Carrying a lower bound's operators from one geometry to the next: 4 electrons in 5 orbitals of the cation N[SiH2+] with its N–Si bond stretched to 1.95 Å

The cation H₄NSi⁺ (SMILES N[SiH2+]), with its N–Si bond stretched from 1.67 to 1.95 Å. Bond lengths in Å: Si–H5 1.45. We keep 4 electrons in 5 localized RHF/6-31G* orbitals, and freeze the other 20. Filled in the mean field: 1 = σ(Si–H5), 2 = σ(N–Si). Empty: 3 = π*(N–Si), 4 = σ*(N–Si), 5 = σ*(Si–H5).

Let a_p and b_p remove an up and a down electron from orbital p, and E_pq = a_p†a_q + b_p†b_q. Then H = Σ h_pq E_pq + ½ Σ (pq|rs) (E_pq E_rs − δ_qr E_ps) is defined by these rounded integrals, with h_pq = h_qp and (pq|rs) = (qp|rs) = (rs|pq). Any others are set to zero. That can drop small repulsion integrals, apart from their mean field, which we add to h. With that and the rounding, this H is only a model of the active space. Energies are in millihartree.
h11 = −1968, h22 = −2135, h33 = −1459, h44 = −1389, h55 = −1300, h12 = −60, h14 = 56, h15 = −14, h24 = −42, h25 = −21, h45 = 108
(11|11) = 592, (11|22) = 260, (11|33) = 320, (11|44) = 307, (11|55) = 520, (22|22) = 662, (22|33) = 336, (22|44) = 483, (22|55) = 285, (33|33) = 356, (33|44) = 336, (33|55) = 314, (44|44) = 422, (44|55) = 312, (55|55) = 505
(12|12) = 5, (13|13) = 26, (14|14) = 21, (15|15) = 122, (23|23) = 12, (24|24) = 113, (25|25) = 14, (34|34) = 22, (35|35) = 23, (45|45) = 27
(11|12) = −14, (11|14) = 4, (11|15) = −67, (11|24) = −41, (11|25) = 35, (22|12) = 15, (22|14) = −33, (22|15) = 42, (22|24) = 117, (22|25) = −33, (22|45) = −50, (33|12) = 7, (33|14) = −5, (33|15) = 44, (33|24) = −11, (33|25) = 2, (33|45) = −6, (44|12) = 9, (44|14) = −12, (44|15) = 42, (44|24) = 49, (44|25) = −15, (44|45) = −23, (55|12) = −9, (55|14) = −4, (55|15) = −81, (55|24) = −33, (55|25) = 30
(12|14) = −7, (12|15) = 16, (12|24) = −5, (12|25) = 2, (12|45) = −7, (13|23) = 6, (13|34) = −7, (13|35) = 22, (14|15) = −2, (14|24) = −2, (14|25) = −5, (14|45) = 19, (15|24) = −9, (15|25) = −9, (15|45) = −8, (23|34) = −6, (23|35) = 5, (24|25) = −24, (24|45) = −17, (25|45) = −5, (34|35) = −7

E₀ is the lowest energy of this finite-basis H for 4 electrons with total spin 0. ⟨H⟩ is linear in the moments γ_pq = ⟨E_pq⟩ and Γ(pq|rs) = ⟨E_pq E_rs⟩ − δ_qr γ_ps, the spin-free one- and two-electron reduced density matrices (RDMs). As H is real, we can take the state to be real, with γ_pq = γ_qp and Γ(pq|rs) = Γ(rs|pq) = Γ(qp|sr). Minimizing ⟨H⟩ over all values of the moments that meet a chosen set of necessary conditions is a semidefinite program, and gives a lower bound (the variational 2-RDM method, or bootstrap).

Our operators are the excitations E_pq, the triplet excitations M_pq = √6 b_p†a_q, the singlet pairs S_pq = b_q a_p + b_p a_q, the triplet pairs T_pq = √6 a_q a_p, the hole pairs S† and T†, and c_p = √2 a_p and c†. The square roots only clear fractions. Averaging a state over all directions of its spin leaves γ and Γ unchanged, so we always do so, for trial states too. Then γ and Γ determine the averages of our operators' products. Normal ordering gives
⟨E_pq†E_rs⟩ = δ_pr γ_qs + Γ(qp|rs)
⟨M_pq†M_rs⟩ = 3δ_pr γ_qs − Γ(qp|rs) − 2Γ(qs|rp)
⟨S_pq†S_rs⟩ = Γ(pr|qs) + Γ(ps|qr)
⟨T_pq†T_rs⟩ = Γ(pr|qs) − Γ(ps|qr)
For holes, add 2δ_pq w_rs + 2δ_rs w_pq − δ_ps w_rq − δ_rq w_ps to each Γ(pq|rs), where w = δ − γ.

The N-representability conditions that we impose are:
- Sum rules, two for the number of electrons and one for the total spin: Σ γ_pp = 4, Σ_r Γ(pq|rr) = 3γ_pq and Σ_r Γ(pr|rq) = 0.
- Box bounds: 0 ≤ γ_pp ≤ 2, 0 ≤ Γ(pp|qq) ≤ 4, and any other γ is within ±1 and Γ within ±2.
- ⟨A†A⟩ ≥ 0 for each single operator A above.
- The square O†O has ⟨O†O⟩ ≥ 0 for every real combination O of the operators in a chosen basis, so that their moment matrix ⟨A†B⟩ is positive semidefinite. It has a block for each type of operator, and the constant 1 counts as type E. Complete blocks give the P (S, T), Q (S†, T†) and G (E, M) conditions.

This H is small enough to diagonalize, so we do that first. To make a trial state, we take the main kets of the exact lowest state, and optimize and round their amplitudes. This trial state, which we don't normalize, gives an upper bound. In its kets, pq creates the singlet pair a_p†b_q† + a_q†b_p†, and pp creates a_p†b_p†.
ψ = 500|11 22⟩ − 45|22 55⟩ − 41|11 44⟩ − 11|22 33⟩ + 9|11 45⟩ − 5|12 55⟩ − 5|22 44⟩ − 4|11 24⟩ − 4|11 33⟩ − 4|11 55⟩ + 4|44 55⟩ + 3|12 33⟩ − 3|12 44⟩ − 2|12 45⟩
Its energy is U ≈ −5944.619, and its correlation energy, counted from its first ket, is 23. The orbitals hold 1.98, 1.98, 0.00, 0.01 and 0.02 electrons, each rounded separately. By the gap we mean U minus the lower bound, and by a gain or loss a rise or fall of the lower bound. We also solve with complete blocks beforehand, and use that bound and E₀ to judge our progress and decide when to stop.

We start from 47 operators, and add 7 by a quick search that, after each solve, takes the candidate with the highest estimated gain per operator. That gives this basis:
Complete blocks: c, c†
Block E: 1, E11, E15, E22, E24, E33, E42, E44, E51, E55
Block M: M11, M14, M15, M21, M22, M24, M25, M33, M42, M44, M45, M51, M55
Block S: all but S12, S13, S23, S34 and S35
Block S†: S11†, S15†, S22†, S24†, S33†, S44†, S55†
Block T: T15, T24
Block T†: T15†, T24†
The bound is then −6022.2.

At each step we look for single operators or small groups that would rule out the current minimizer, and shortlist them, mainly by cheap estimates that use ψ. We try each candidate by solving again, and keep the one that raises the bound most per operator. Those that we show or work through are picked afterwards: the winner, and a sample that favours large gains and violations. Choices are made before rounding, and ties or very near ties are broken arbitrarily. Gains, losses and computed bounds follow from the rounded gaps, so a very small gain or loss shows as zero. Moments, matrix entries, weights and other diagnostics are each rounded from unrounded values, so they can disagree in the last digits, or show as zero when small. Numbers are computed in floating point unless they are called proved. Proved bounds are rounded outwards, and the windows between them come from the printed numbers, as do percentages. By the minimizer we mean the optimal moments, taken near their analytic centre if they aren't unique.

The dual solution is a certificate: it writes ⟨H⟩ as the bound plus nonnegative terms, such as weighted squares. A term's slack is its value in ψ, so the slacks add up to the gap and show where the bound, or ψ, falls short. In a tight certificate, an operator's square can therefore have a large weight only if the operator nearly annihilates ψ. A certificate's split into squares isn't unique, so squares that we quote in different places can come from different splits.

Step 1. The gap is 77.6. We try 30 candidates, and show 9.
Terms with most slack, taking at most one from each block: the square of M21 − 0.2 M51 − 0.16 M45 + 0.14 M24 + … with weight 96 has 26; 12(2 + Γ(13|23)) has 24; the square of S25 + 0.27 S45 − 0.25 S44 − 0.17 S22 + … with weight 150 has 16.
(a) The minimizer has Γ(11|25) = −0.75 (0.00 in ψ; coefficient 70 in ⟨H⟩, counting every term with this moment) and γ25 = 0.23 (0.00 in ψ; coefficient −42 in ⟨H⟩). For A = T12† and B = T15†,
⟨A†A⟩ = 6 − 3γ11 − 3γ22 + Γ(11|22) − Γ(12|21) = 0.02
⟨A†B⟩ = −3γ25 + Γ(11|25) − Γ(12|51) = −1.80, ⟨B†B⟩ = 6 − 3γ11 − 3γ55 + Γ(11|55) − Γ(15|51) = 0.00
So O = A + B has ⟨O†O⟩ = −3.6, against less than 0.01 in ψ.
Adding T12† gains 42.3.
(b) The minimizer has Γ(13|23) = −2 (−0.01 in ψ; coefficient 12 in ⟨H⟩), γ11 = 1.96, γ22 = 1.92, γ33 = 0.01, Γ(11|22) = 3.77, Γ(12|21) = −1.88 and Γ(33|33) = 0.00. For O = S12† + 0.6 S33†,
⟨O†O⟩ = [2 − γ11 − γ22 + Γ(11|22) + Γ(12|21)] + 0.36[4 − 4γ33 + 2Γ(33|33)] + 2.4Γ(13|23) = 0.01 + 1.43 − 4.80 = −3.36, against 1.4 in ψ.
Adding S12† gains 66.3.
(c) The minimizer has Γ(25|33) = 1.20 (0.00 in ψ; coefficient 4 in ⟨H⟩), γ55 = 0.05 and Γ(25|52) = −0.03. For O = E25 − E33,
⟨O†O⟩ = [γ55 + Γ(25|52)] + [γ33 + Γ(33|33)] − 2Γ(25|33) = 0.02 + 0.01 − 2.40 = −2.37, against less than 0.01 in ψ.
Adding E25 gains 43.1.
Gains from other candidates: E21 → 4.1; M13 and M32 → 23.1; M23 and M31 → 22.7; M23 and M53 → 42.1; M52 → 4.7; S12 → 36.7.
We keep S12†, which puts a singlet pair into σ(Si–H5) and σ(N–Si). Since S12† puts an electron into the nearly full σ(N–Si), it nearly annihilates ψ, and its square averages to only 0.0009 there. The new certificate has S12† in the square of S12† + 0.9 S15† + 0.29 S11† + 0.05 S33† + …, with weight 63, and its cross terms with S12† supply all of the coefficient 12 of Γ(13|23) in ⟨H⟩.

If a square averages to −v at the minimizer, forcing it up to zero should raise the bound by about kv²/2, where k is its stiffness. A new operator often gains more than that, since it allows other squares too. One extra solve gives the stiffness of every square: 1/k = gᵀ(∇²Φ)⁻¹g, where g is the gradient of that average with respect to the independent moments, and Φ = −μ Σ log det is the interior-point solver's barrier, summed over the blocks and scalar inequalities, at the central path's point with μ = gap/200. These estimates can be a poor guide, so we leave them out at steps where box bounds account for much of the gap, and out of a step's table, or its set of worked examples, if that has an estimate far above the gap.

Step 2. The gap is 11.33. We try 25 candidates, and show 11.
Slack in each block or other part of the certificate, leaving out any that rounds to zero: E 2.0, M 4.0, S 4.0, S† 1.1, T 0.2.
Terms with most slack: the square of S45 − 0.47 S44 + 0.25 S14 − 0.23 S55 + … with weight 102 has 3.1; the square of M45 + 0.76 M11 − 0.62 M55 + 0.55 M25 + … with weight 28 has 1.8; the square of E24 + 0.58 E22 + 0.43 E44 − 0.7 + … with weight 213 has 1.2.
(a) The minimizer has Γ(12|42) = 0.030 (0.000 in ψ; coefficient −10 in ⟨H⟩), γ22 = 1.970 (1.985 in ψ), γ44 = 0.030, Γ(11|22) = 3.920, Γ(12|21) = −1.956, Γ(22|44) = 0.002 and Γ(24|42) = 0.00. For O = M12 + 0.7 M24,
⟨O†O⟩ = [3γ22 − 2Γ(11|22) − Γ(12|21)] + 0.49[3γ44 − 2Γ(22|44) − Γ(24|42)] − 4.2Γ(12|42) = 0.026 + 0.042 − 0.126 = −0.058, against 0.072 in ψ.
Adding M12 would give the enlarged matrix the lowest eigenvalue −0.10, whose eigenvector's square has stiffness 97, which suggests a gain of 0.49. It gains 1.70.
(b) The minimizer has Γ(24|25) = 0.15 (0.04 in ψ; coefficient −48 in ⟨H⟩) and Γ(22|22) = 1.968 (1.984 in ψ). For A = S22†, B = S45† and C = S44†,
⟨A†A⟩ = 4 − 4γ22 + 2Γ(22|22) = 0.054
⟨A†B⟩ = 2Γ(24|25) = 0.31, ⟨B†B⟩ = 2 − γ44 − γ55 + Γ(44|55) + Γ(45|54) = 1.97
⟨A†C⟩ = 2Γ(24|24) = −0.45, ⟨B†C⟩ = −2γ45 + 2Γ(44|45) = 0.00, ⟨C†C⟩ = 4 − 4γ44 + 2Γ(44|44) = 3.94
So O = A − 0.2B + 0.1C has ⟨O†O⟩ = −0.042, against 0.055 in ψ.
Adding S45† would give eigenvalue −0.048 and stiffness 3500, so we expect 4.0. It gains 5.17.
(c) The minimizer has Γ(24|25) = 0.154 (0.04 in ψ; coefficient −48 in ⟨H⟩), Γ(24|24) = −0.226 (−0.16 in ψ; coefficient 113 in ⟨H⟩), γ44 = 0.0297, Γ(24|42) = −0.0014, Γ(24|52) = −0.01 and Γ(25|52) = −0.01. For O = E24 + 0.1 E42 − 0.1 E52,
⟨O†O⟩ = [γ44 + Γ(24|42)] + 0.01[γ22 + Γ(24|42)] + 0.01[γ22 + Γ(25|52)] + 0.2Γ(24|24) − 0.2Γ(24|25) − 0.02Γ(24|52) = 0.0283 + 0.0197 + 0.0196 − 0.0452 − 0.0308 + 0.0002 = −0.0082, against 0.014 in ψ.
Adding E52 would give eigenvalue −0.017 and stiffness 21000, so we expect 3.0. It gains 3.25.
Gains from other candidates: E21 → 0.66; E45 → 1.64; M54 → 3.89; S12 → 1.36; T14 → 1.42; T12† → 0.52; T14† → 0.72; T25† → 1.95.
We keep S45†, which puts a singlet pair into σ*(N–Si) and σ*(Si–H5). The new certificate has S45† in the square of S22† + 0.29 S24† + 0.28 S11† + 0.18 S12† − 0.08 S45† + …, with weight 169, and its cross terms with S45† supply −5.0 of the coefficient −18 of Γ(15|24) in ⟨H⟩.

In tables, O combines the new operators, and perhaps some already in the basis, so that its square has a negative average at the minimizer.

Steps 3 to 6, showing only what we keep:
step | gap | add | O | ⟨O†O⟩ | in ψ | gain
3 | 6.16 | M12 | M12 + 0.8 M24 | −0.13 | 0.078 | 1.55
4 | 4.61 | S12 | S33 − 0.4 S55 + 0.1 S12 | −0.026 | 0.014 | 1.18
5 | 3.43 | E12, E54 | E54 − 0.8 E12 + 0.8 E33 | −0.022 | 0.026 | 0.64
6 | 2.792 | M52 | M24 + 0.3 M21 − 0.09 M42 + 0.03 M52 | −0.0038 | 0.0054 | 0.397

With 7 operators added, the gap is 2.395. We stop here, and accept this gap against the 0.808 that complete blocks would leave. We try removing each operator in turn, and drop 16 that add little. We keep these, with a gap of 2.451:
Block E: 1, E11, E12, E15, E22, E24, E42, E44, E51, E54, E55
Block M: M11, M12, M14, M15, M21, M22, M24, M25, M42, M44, M51, M52, M55
Block S: all but S13, S23, S34 and S35
Block S†: S11†, S12†, S15†, S22†, S33†, S44†, S45†, S55†
Block T: T15, T24

The sum-of-squares certificate for the conditions that we chose, rounded to rational numbers and verified in exact arithmetic, proves E₀ ≥ −5947.070. These are some of its main squares:
weight | operator | slack
165 | S22† + 0.09 S44† − 0.06 S45† − 0.04 S12† + … | 0.16
126 | S11† − 0.24 S15† + 0.1 S55† − 0.04 S12† + … | 0.27
82 | M15 + 0.26 M14 − 0.16 M25 − 0.15 M12 + … | 0.13
54 | E22 + 0.8 E44 − 0.69 E11 − 0.67 E55 + … | 0.32
To see why S22† and S44† go together, note that S22†|11 44⟩ = S44†|11 22⟩. These kets have amplitudes −41 and 500 in ψ, so they cancel in S22† + 0.082 S44†. Its square averages to 0.0031 in ψ, against 0.030 for S22† alone.
Note that S11†|22 55⟩ = S55†|11 22⟩. These kets have amplitudes −45 and 500 in ψ, so they cancel in S11† + 0.09 S55†. Its square averages to 0.0023 in ψ, against 0.034 for S11† alone.
Since M15 takes an electron from the nearly empty σ*(Si–H5), it nearly annihilates ψ, and its square averages to only 0.049 there.

With the trial state, we have proved −5947.070 ≤ E₀ ≤ −5944.619, a window of 2.451, or 11% of ψ's correlation energy. Our earlier diagonalization gave E₀ ≈ −5944.733, so the lower bound is off by 2.337 and the upper by 0.114.

The next geometry: 4 electrons in 5 orbitals of the cation N[SiH2+] with its N–Si bond stretched to 2.35 Å. The orbitals are now 1 = σ(Si–H5), 2 = σ(N–Si), 3 = p(Si), 4 = σ*(N–Si), 5 = σ*(Si–H5). We number each geometry's orbitals to match the last as well as we can, by their names, integrals and mean-field density, and carry each operator over by those numbers. H now has these integrals:
h11 = −1946, h22 = −1735, h33 = −1417, h44 = −1372, h55 = −1270, h12 = −42, h14 = 41, h15 = −4, h24 = 15, h25 = −41, h45 = 98
(11|11) = 589, (11|22) = 243, (11|33) = 326, (11|44) = 289, (11|55) = 517, (22|22) = 524, (22|33) = 292, (22|44) = 441, (22|55) = 259, (33|33) = 357, (33|44) = 313, (33|55) = 315, (44|44) = 417, (44|55) = 292, (55|55) = 503
(12|12) = 8, (13|13) = 28, (14|14) = 19, (15|15) = 122, (23|23) = 12, (24|24) = 128, (25|25) = 16, (34|34) = 19, (35|35) = 23, (45|45) = 24
(11|12) = −18, (11|14) = 9, (11|15) = −65, (11|24) = −57, (11|25) = 43, (11|45) = 4, (22|12) = 17, (22|14) = −28, (22|15) = 34, (22|24) = 89, (22|25) = −26, (22|45) = −40, (33|12) = 9, (33|14) = −3, (33|15) = 44, (33|24) = −38, (33|25) = 8, (44|12) = 11, (44|14) = −14, (44|15) = 39, (44|24) = 49, (44|25) = −15, (44|45) = −22, (55|12) = −14, (55|15) = −83, (55|24) = −49, (55|25) = 38, (55|45) = 3
(12|14) = −9, (12|15) = 20, (12|24) = −7, (12|45) = −8, (13|23) = 8, (13|34) = −6, (13|35) = 23, (14|15) = −3, (14|25) = −5, (14|45) = 17, (15|24) = −12, (15|25) = −12, (15|45) = −6, (23|34) = −10, (23|35) = 7, (24|25) = −26, (24|45) = −18, (25|45) = −5, (34|35) = −5

As before, we first diagonalize H, solve with complete blocks, and make a trial state:
ψ = 200|11 22⟩ − 33|11 44⟩ − 18|22 55⟩ + 7|11 45⟩ − 5|22 33⟩ − 3|12 55⟩ + 3|44 55⟩ − 2|11 24⟩ − 2|11 33⟩ − 2|11 55⟩ + 2|12 33⟩ − 2|22 44⟩ − |12 44⟩ + |15 24⟩
Its energy is U ≈ −5329.244, and its correlation energy, counted from its first ket, is 36. The orbitals hold 1.98, 1.94, 0.00, 0.06 and 0.02 electrons.

With the same 45 operators, the bound is −5334.12 and the gap is 4.88. This is what removing some of them would lose, for the last H and for this one:
operator | loss before | loss now
E12 | 0.526 | 1.31
E42 | 1.22 | 3.03
M22 | 25.06 | 28.7
M44 | 0.180 | 0.60
M52 | 0.455 | 1.47
S24 | 44.6 | 63.6
S45 | 17.85 | 14.68

Step 1. The gap is 4.88. We try 22 candidates, and show 10.
The off-diagonal moments that lower the minimizer's energy most, relative to ψ, are Γ(15|15) = −0.207 (−0.178 in ψ; coefficient 122 in ⟨H⟩), γ45 = −0.026 (−0.012 in ψ; coefficient 196 in ⟨H⟩) and Γ(24|24) = −0.337 (−0.320 in ψ; coefficient 128 in ⟨H⟩).
add | lowest eigenvector of the enlarged matrix | eigenvalue −v | eigenvector's square in ψ | k | kv²/2 | gain
E14 | 0.5 E14 − 0.4 E22 − 0.4 E15 − 0.4 E44 + … | −0.010 | 0.0029 | 2800 | 0.14 | 0.25
E21 | 0.6 E24 + 0.4 E15 − 0.4 E12 + 0.3 E21 + … | −0.0051 | 0.015 | 8200 | 0.11 | 0.15
E45 | 0.7 E45 + 0.4 E44 − 0.3 E55 − 0.3 E11 + … | −0.015 | 0.011 | 2200 | 0.25 | 0.52
E52 | 0.9 E24 + 0.3 E15 + 0.3 E22 − 0.05 E52 + … | −0.0037 | 0.0061 | 15000 | 0.10 | 0.20
M54 | 0.7 M55 − 0.5 M44 + 0.5 M54 + 0.2 M11 + … | −0.049 | 0.0082 | 390 | 0.47 | 0.78
S14† | 0.7 S15† − 0.6 S14† − 0.2 S11† + 0.2 S12† + … | −0.014 | 0.0078 | 3500 | 0.34 | 0.44
S25† | 0.7 S22† − 0.6 S11† − 0.3 S25† − 0.1 S12† + … | −0.0069 | 0.0078 | 4700 | 0.11 | 0.24
T13, T34, T35 | 0.7 T34 − 0.5 T13 − 0.4 T35 | −0.058 | 0.0003 | 120 | 0.20 | 0.29
T14 | 0.9 T15 + 0.4 T14 − 0.2 T24 | −0.024 | 0.0058 | 640 | 0.18 | 0.27
T25 | 0.8 T24 + 0.6 T25 + 0.05 T15 | −0.033 | 0.019 | 150 | 0.08 | 0.08
We keep M54, which moves an electron from σ*(N–Si) to σ*(Si–H5) and flips its spin. The operator M54 + 3.4 M55 takes an electron from the combination of orbitals φ4 + 3.4φ5 (where φ_p is orbital p), which holds only 0.016 electrons. So its square averages to only 0.018 in ψ, against 0.16 for M54 alone. The new certificate has M54 in the square of M44 − 0.59 M24 − 0.51 M11 − 0.37 M22 − 0.33 M54 − 0.31 M55 + …, with weight 27, and its cross terms with M54 supply −13 of the coefficient −52 of Γ(24|52) in ⟨H⟩.

With 1 operator added, the gap is 4.10. We stop here, and accept this gap against the 1.566 that complete blocks would leave. We try removing each operator in turn, but drop none.

The sum-of-squares certificate for the conditions that we chose, rounded to rational numbers and verified in exact arithmetic, proves E₀ ≥ −5333.35. These are some of its main squares:
weight | operator | slack
80 | M15 + 0.3 M14 − 0.21 M12 − 0.11 M25 + … | 0.38
73 | M24 − 0.49 M22 + 0.23 M14 + 0.22 M21 + … | 0.79
63 | E22 + 0.93 E44 − 0.73 E55 − 0.69 E11 + … | 0.44
41 | S22† − 0.36 S12† + 0.32 S15† + 0.18 S44† + … | 0.05
The sum E22 + E44 counts the electrons in σ(N–Si) and σ*(N–Si) together, and that number fluctuates much less than its parts: its variance is 0.0042 in ψ, against 0.11 for E22 alone.

With the trial state, we have proved −5333.35 ≤ E₀ ≤ −5329.24, a window of 4.11, or 11% of ψ's correlation energy. Our earlier diagonalization gave E₀ ≈ −5329.63, so the lower bound is off by 3.72 and the upper by 0.39.

Here is a summary, with the gap that each H has if we give it the final basis, or complete blocks:
N–Si in Å | gap at first | added | dropped | kept | gap then | with the final basis | with complete blocks
1.95 | 77.6 | 7 | 16 | 45 | 2.451 | 2.081 | 0.808
2.35 | 4.88 | 1 | 0 | 46 | 4.10 | 4.10 | 1.566